Onsager's bound for 18 ions in a round harmonic trap

18 classical point ions move in three dimensions: 10 of kind A (charge q = 3, stiffness s = 1) and 8 of kind B (charge q = 1, stiffness s = 4). A pair at distance r has the energy qq′/r, and the trap gives each particle qsρ²/2, where ρ is its distance from the centre. Enclose the lowest energy E₀.

Bounds are rounded outwards (lower ones down, upper ones up). Percentage gaps come from the printed bounds.

Onsager's idea is to smear each charge over a ball of radius a. By Newton's theorem that can only lower the repulsions, and it adds the self-energy 3q²/(5a). The result is a charged fluid, whose energy is convex in its density, so it can't lie below the fluid's equilibrium.

The fluid. A layer that encloses the charge y balances at ρ³ = y/s, and adds (3/2)(sy²)^(1/3) per unit charge, whose integral is 0.9(sy⁵)^(1/3). Stiffer kinds lie inside, with empty gaps between them.
kind | y | ρ | energy
B | 0 to 8 | 0 to 1.26 | 45.717
A | 8 to 38 | 2 to 3.362 | 357.758
The total is 403.475.

Smearing also raises a particle's trap energy by (3/10)qsa². The two costs are least at a³ = q/s, when the ball has the fluid's density, and then total 0.9q²/a. The table uses the unrounded a.
kind | a | cost each | cost in all
A | 1.4422 | 5.61623 | 56.162
B | 0.63 | 1.42866 | 11.429
Subtracting 67.591 gives E₀ ≥ 335.88.

The best of 300 numerical descents gives 335.88 ≤ E₀ ≤ 341.54. Its particles lie at these ρ:
kind | fluid | crystal | 2a | median distance to the nearest particle of any kind
A | 2.00–3.36 | 10 at 2.60–2.61 | 2.88 | 2.03
B | 0.00–1.26 | 8 at 0.86 | 1.26 | 1.01

Overlapping balls account for 0.7% of the gap (uncertified, from unrounded values): 16 AA pairs within 2.88, the closest at 2.80 (under 0.1%); 16 AB pairs within 2.07, the closest at 2.03 (under 0.1%) and 16 BB pairs within 1.26, the closest at 1.01 (0.7%). The rest is the smeared crystal's energy above the fluid's. Relative to the correlation energy, 61.94, by which the crystal undercuts the 403.475 of the fluid, the gap is 9.1%. Other shapes, each at its best size, do no better:
smearing | lower bound | gap
hollow spheres | 332.50 | 15%
Gaussian clouds | 333.59 | 13%
balls of one radius, 1.165 | 327.7 | 22%

By the virial theorem the trap holds a third of E₀, so in any ground state its energy is between 111.96 and 113.85.